Ground-state positivity for the cluster model in a field on a triangle with a tail

Each site has a spin ½ with Pauli matrices X, Y, Z, and a string is a product of these. Without a trial state, bound ⟨O⟩ from below in every ground state, for
  (a) H = −4X₁Z₂Z₃ − 4Z₁X₂Z₃ − Z₁Z₂X₃Z₄ − 4Z₃X₄ − X₁ − 3X₂ − X₃ − 3X₄
    O = Z₁X₂Z₃
  (b) H = −4X₁Z₂Z₃ − 4Z₁X₂Z₃ − 4Z₁Z₂X₃Z₄ − 4Z₃X₄ − 2X₁ − 2X₂ − 2X₃ − X₄
    O = Z₃X₄

Lower bounds are rounded down. Percentages come from the rounded numbers as printed.

(a) No operator A can lower a ground state's energy E₀, so ⟨A†[H, A]⟩ = ⟨A†(H − E₀)A⟩ ≥ 0. Write Re for the Hermitian part. Squares have nonnegative means in any state. A commutator with H has mean 0 in any eigenstate. Take
  A₁ = 7X₁ + 6iY₁X₂Z₃
    [H, A₁] = −56iY₁X₂Z₃ − 48X₁ − 14iY₁Z₂X₃Z₄ − 12X₁Y₂Y₃Z₄ + 12Z₁X₂Z₃ − 12Y₁X₂Y₃
    Re(A₁†[H, A₁]) = −672 + 680Z₁X₂Z₃ + 170Z₁Z₂X₃Z₄ − 168Y₂Y₃Z₄ + 72X₁ + 72X₃
  A₂ = 7 − 7Z₁X₂Z₃ − 2Z₁Z₂X₃Z₄ − 3X₁ + Y₂Y₃Z₄ + iZ₁X₂Y₃
    A₂†A₂ = 113 − 102Z₁X₂Z₃ − 42Z₁Z₂X₃Z₄ − 42X₁ + 42Y₂Y₃Z₄ − 14X₃ − 6X₁Y₂Y₃Z₄ − 6Y₁X₂Y₃ + 2Z₁Z₂Z₄
  A₃ = 2Z₁X₂Z₃ + Z₁Z₂X₃Z₄ − 8X₃ − 8iZ₁X₂Y₃
    A₃†A₃ = 133 + 4Y₂Y₃Z₄ − 32X₃ − 16Z₁Z₂Z₄ − 128Z₁X₂Z₃
  i[H, Y₁X₂Z₃]/2 = −4X₁ − X₁Y₂Y₃Z₄ + Z₁X₂Z₃ − Y₁X₂Y₃, whose mean is 0
Let W = 2Re(A₁†[H, A₁]) + 8A₂†A₂ + A₃†A₃ − 48(i[H, Y₁X₂Z₃]/2), and compare it with O term by term:
operator | coefficient in W | in 368·O
Z₁X₂Z₃ | 2·680 + 8·(−102) − 128 − 48 = 368 | 368
Z₁Z₂X₃Z₄ | 2·170 + 8·(−42) = 4 | 0
Y₂Y₃Z₄ | 2·(−168) + 8·42 + 4 = 4 | 0
X₁ | 2·72 + 8·(−42) − 48·(−4) = 0 | 0
X₃ | 2·72 + 8·(−14) − 32 = 0 | 0
X₁Y₂Y₃Z₄ | 8·(−6) − 48·(−1) = 0 | 0
Y₁X₂Y₃ | 8·(−6) − 48·(−1) = 0 | 0
Z₁Z₂Z₄ | 8·2 − 16 = 0 | 0
1 | 2·(−672) + 8·113 + 133 = −307 | 0
So 368·O = W + 307 − 4Z₁Z₂X₃Z₄ − 4Y₂Y₃Z₄. As ⟨W⟩ ≥ 0 and no string's mean exceeds 1 in size, ⟨O⟩ ≥ (307 − 4 − 4)/368 = 13/16 = 0.8125.

Numerically (uncertified) the mean is 0.967, of which the bound proves 84%.

(b) Take
  A₁ = 9Z₄ − 8iZ₃Y₄
    [H, A₁] = 72iZ₃Y₄ − 64Z₄ + 32Y₃Y₄ + 18iY₄ − 16Z₃Z₄
    Re(A₁†[H, A₁]) = −1152 + 1160Z₃X₄ + 256X₃ + 290X₄ − 288Z₃
  A₂ = 1 − Z₃X₄ − X₄ + Z₃
    A₂² = 4 − 4Z₃X₄ − 4X₄ + 4Z₃
  A₃ = 2Z₃X₄ − 3X₃ − 4iY₃X₄
    A₃†A₃ = 29 − 16X₃ − 24Z₃X₄
Let W = Re(A₁†[H, A₁]) + 72A₂² + 16A₃†A₃:
operator | in W | in 488·O
Z₃X₄ | 1160 + 72·(−4) + 16·(−24) = 488 | 488
X₃ | 256 + 16·(−16) = 0 | 0
X₄ | 290 + 72·(−4) = 2 | 0
Z₃ | −288 + 72·4 = 0 | 0
1 | −1152 + 72·4 + 16·29 = −400 | 0
So 488·O = W + 400 − 2X₄. Thus ⟨O⟩ ≥ (400 − 2)/488 = 199/244 ≥ 0.8155.

Numerically the mean is 0.984, of which the bound proves 83%.